The transverse-field Ising model on a ring of 12 with one edge capped, at Γ = 1

With Pauli matrices on 13 sites, H = C − Γ Σ Xᵢ and C = Σ J ZᵢZⱼ over 14 bonds:
J = 1 on 1–2, 1–12, 1–13, 2–3, 2–13, 4–5, 6–7, 8–9, 10–11
J = −1 on 3–4, 5–6, 7–8, 9–10, 11–12
Bound the lowest energy E₀.

Bounds are rounded outwards (lower ones down, upper ones up), and the values g(b) are rounded down before they are summed. Errors come from the printed bounds.

C is least, −12, in 2 configurations, such as {1,2,5,6,9,10} down, which frustrates 1–2. So −12 − 13×1 = −25 ≤ E₀ ≤ −13, the energy with every X = 1. Give each site half of its bonds' energy, of size at most ½Σ|J|. Xᵢ anticommutes with that, so E₀ ≥ −11×√(1² + 1²) − 2×√(1² + 1.5²) ≥ −19.162.

No off-diagonal element is positive, so E₀ ≥ min Hψ/ψ over configurations, for any ψ > 0 (Barta). Take ψ = r^(C/2) with r = 0.675. If flipping site i raises C by 2bᵢ, then Hψ/ψ = Σ g(bᵢ) with g(b) = −b/2 − 0.675ᵇ, which is at least −1.808 at b = 3, −1.456 at 2, −1.175 at 1, −1 at 0, −0.982 at −1, −1.195 at −2, −1.752 at −3. The worst configuration at each value of C:
C | configurations | down spins of the worst | Hψ/ψ
−12 | 2 | {1,2,5,6,9,10} | 11g(2) + 2g(1) ≥ −18.366
−10 | 44 | {1,5,6,9,10} | g(3) + 9g(2) + 2g(0) + g(−1) ≥ −17.894
−8 | 112 | {3,4,7,8,11,12} | 10g(2) + 2g(−1) + g(−2) ≥ −17.719
−6 | 660 | {1,4,5,6,9,10} | g(3) + 7g(2) + 2g(0) + g(−1) + 2g(−2) ≥ −17.372
−4 | 770 | {5,6,9,10} | 8g(2) + 2g(0) + g(−2) + 2g(−3) ≥ −18.347
−2 | 1848 | {1,4,5,9,10} | g(3) + 5g(2) + 2g(0) + g(−1) + 4g(−2) ≥ −16.85
0 | 1584 | {4,5,6,9,10} | 6g(2) + 2g(0) + 3g(−2) + 2g(−3) ≥ −17.825
2 | 1320 | {1,4,5,8,9,10} | g(3) + 3g(2) + 2g(0) + g(−1) + 6g(−2) ≥ −16.328
4 | 1254 | {4,5,9,10} | 4g(2) + 2g(0) + 5g(−2) + 2g(−3) ≥ −17.303
6 | 220 | {1,4,5,8,9} | g(3) + g(2) + 2g(0) + g(−1) + 8g(−2) ≥ −15.806
8 | 352 | {4,5,8,9,10} | 2g(2) + 2g(0) + 7g(−2) + 2g(−3) ≥ −16.781
10 | 4 | {2,3,6,7,10,11} | g(1) + g(0) + g(−1) + 10g(−2) ≥ −15.107
12 | 22 | {4,5,8,9} | 2g(0) + 9g(−2) + 2g(−3) ≥ −16.259
So Barta's bound is E₀ ≥ −18.366.

The eigenvector certifies −16.41422 ≤ E₀ ≤ −16.41421. It has mean X ≈ 0.73, and weight ≈ 0.070 on the 2 minima of C. Optimized Barta and Rayleigh bounds, with sizes counted after symmetry, and errors from that upper end relative to the 3.41421 that it gains below −13:
  log ψ ∝ C (1 parameter): −18.355 (57%) and −16.200 (6.3%)
  a weight per bond (8 parameters): −17.712 (38%) and −16.220 (5.7%)
  + ZᵢZⱼ at distance 2 (15 parameters, 0.2 s): −16.892 (14%) and −16.374 (1.2%)
  + all ZᵢZⱼ (42 parameters, 0.7 s): −16.672 (7.6%) and −16.4070 (0.21%)
  + any function of each bᵢ (43 parameters, 0.6 s): −16.643 (6.7%) and −16.4075 (0.20%)
Minimizing ⟨H⟩ subject only to ⟨O†O⟩ ≥ 0 needs no enumeration. It gives −16.855 (13%; 133 moments) with O spanned by 1 and single Paulis, −16.855 (13%; 251 moments) with bond ZZ too and −16.481 (2.0%; 1423 moments, 2 s) with all bond strings.

The two simple lower bounds at other fields, each retuned, with wC shared out among the sites and the rest bounded by C's minimum:
Γ | w | anticommutation ≥ | r | Barta ≥ | E₀ ≤
0.25 | 0.4 | −13.69 | 0.426 | −12.72 | −12.23
3 | 1 | −41.50 | 0.854 | −41.26 | −40.13
10 | 1 | −130.78 | 0.9513 | −130.69 | −130.34